A static Holstein distortion of the Hubbard model on the zigzag ladder at n = 3/2

Spin-½ electrons move on an infinite one-dimensional lattice with sites A and B in each cell. Each cell's bonds, with the far end's cell offset in brackets, are of two types:
  α (first neighbours): A–B, B–A(1), with t = 1
  β (second neighbours): A–A(1), B–B(1), with t = 0.3
Each site has four bonds.

  H = −Σ_bonds t T_ij + Σ_sites U d_i,

with T_ij = Σ_σ (c†_iσ c_jσ + h.c.), n_i = n_i↑ + n_i↓ and d_i = n_i↑ n_i↓. Here U = 10. There are n = 3/2 electrons per site, or 3 per cell, and e is the ground-state energy per site. A static distortion adds u n_i to H on A, and subtracts it on B, at an elastic cost Ku² per site, with |u| ≤ 4. For which K does the minimum of Φ = e(u) + Ku² provably lie at u ≠ 0, and where?

Bounds on e, Φ and |u| are rounded outwards (lower ones down, upper ones up), and the limits on K down; a tiny safety margin can shift even round values. Gaps come from the printed numbers.

Lower bounds come from Anderson's argument. In a symmetry-averaged state equivalent terms have equal means, so one cell of H − μ Σ n_i has the same mean as any cluster operator h with the same total coefficient for each type of term. That mean is at least the lowest level of h over all particle numbers. All sites are equivalent. At u ≠ 0 only the symmetries that keep the distortion count, so some types split. The coefficients are optimized on the sites A0 B0 A1 B1, and then on A0 B0 A1 B1 A2 B2 A3, there with T_ij and S_i·S_j allowed on further pairs (S_i the spin at i), in 1 s a point. Sites are named by position, so B1 is site B of cell 1. Upper bounds are from matrix-product states of bond dimension up to 56. The gap between the two is given relative to the energy 0.6366 that the undistorted trial state gains over uncorrelated sites, filled at random so as to minimize just the on-site terms. At u = 0 these have energy 5.0000.

At u = 0, with sites numbered from 1 as listed, the coefficients on four sites, at μ = 10.44, round to
  h = −(T_12 + T_34)/2 − T_23 − 0.6(T_13 + T_24)/2 + 10.3(d_1 + d_4)/2 + 9.7(d_2 + d_3)/2 − 10.14(n_1 + n_4)/2 − 10.74(n_2 + n_3)/2.
With 0, 1, 2, … electrons the lowest levels are about 0.00, −6.75, −12.67, −17.53, −21.75, −22.731, −22.734, −22.32, −21.76. The proved minimum gives e ≥ [−22.7343 + 10.44 × 3]/2 ≥ 4.2928.

At u = 2, the coefficients on four sites, at μ = 11.86, round to
  h = −0.84 T_12 − T_23 − 0.16 T_34 − 0.3 T_13 − 0.3 T_24 + 4.69 d_1 + 5.31 d_3 + 7.95 d_2 + 2.05 d_4 − 4.66 n_1 − 5.2 n_3 − 11.78 n_2 − 2.08 n_4.
The levels are about 0.00, −12.04, −18.60, −22.92, −25.99, −28.004, −28.031, −27.86, −27.44. The proved minimum gives e ≥ [−28.0309 + 11.86 × 3]/2 ≥ 3.7745. A separate certificate, not shown, has less rounded coefficients, and its own minimum over all particle numbers gives 3.7746.

The table's other lower bounds, including all those on 7 sites, come from separate certificates that are not shown. Unless stated otherwise, what follows uses the better lower bound in each row.
u | lower bound, 4 sites | lower bound, 7 sites | upper bound | gap
0 | 4.2928 | 4.3467 | 4.3634 | 2.6%
0.25 | 4.2819 | 4.3325 | – | –
0.5 | 4.2499 | 4.2928 | 4.2986 | 0.91%
1 | 4.1339 | 4.1599 | 4.1612 | 0.20%
1.5 | 3.9692 | 3.9839 | 3.9844 | 0.079%
2 | 3.7746 | 3.7838 | 3.7840 | 0.031%
2.5 | 3.5611 | 3.5691 | 3.5693 | 0.031%
3 | 3.3360 | 3.3450 | 3.3452 | 0.031%
4 | 2.8671 | 2.8788 | – | –

The lattice distorts if some trial state has Φ below the lower bound at u = 0:
  u = 0.5: (4.3467 − 4.2986)/0.5² proves it for K < 0.192
  u = 1: (4.3467 − 4.1612)/1² proves it for K < 0.185
  u = 1.5: (4.3467 − 3.9844)/1.5² proves it for K < 0.161
  u = 2: (4.3467 − 3.7840)/2² proves it for K < 0.140
  u = 2.5: (4.3467 − 3.5693)/2.5² proves it for K < 0.124
  u = 3: (4.3467 − 3.3452)/3² proves it for K < 0.111
So u ≠ 0 for every K < 0.192. The bound from four sites would reach K < 0.137. If the trial energy at u = 0 were exact, the limit would be 0.259.

A symmetry reverses u, and e is concave in u since H is linear in it. So between grid points e lies above the chords of the lower bounds. At K = 0.15 the best trial state has Φ ≤ 4.1612 + 0.15 × 1² ≤ 4.3112.
range of u | slope of the chord | Φ is at least | verdict
0 to 0.25 | −0.0568 | 4.3413 | excluded
0.25 to 0.5 | −0.1588 | 4.3303 | excluded
0.5 to 1 | −0.2658 | 4.3079 | possible
1 to 1.5 | −0.352 | 4.3053 | possible
1.5 to 2 | −0.4002 | 4.3214 | excluded
2 to 2.5 | −0.4294 | 4.3838 | excluded
2.5 to 3 | −0.4482 | 4.5066 | excluded
3 to 4 | −0.4662 | 4.6950 | excluded
Solving for the crossings, and rounding outwards, leaves 0.73 ≤ |u| ≤ 1.38.

At K = 0.11, u = 2 gives Φ ≤ 4.2240, which leaves 1.63 ≤ |u| ≤ 2.02. At K = 0.3, u = 0 gives Φ ≤ 4.3634, which leaves |u| ≤ 0.47. At K = 1, u = 0 gives Φ ≤ 4.3634, which leaves |u| ≤ 0.17.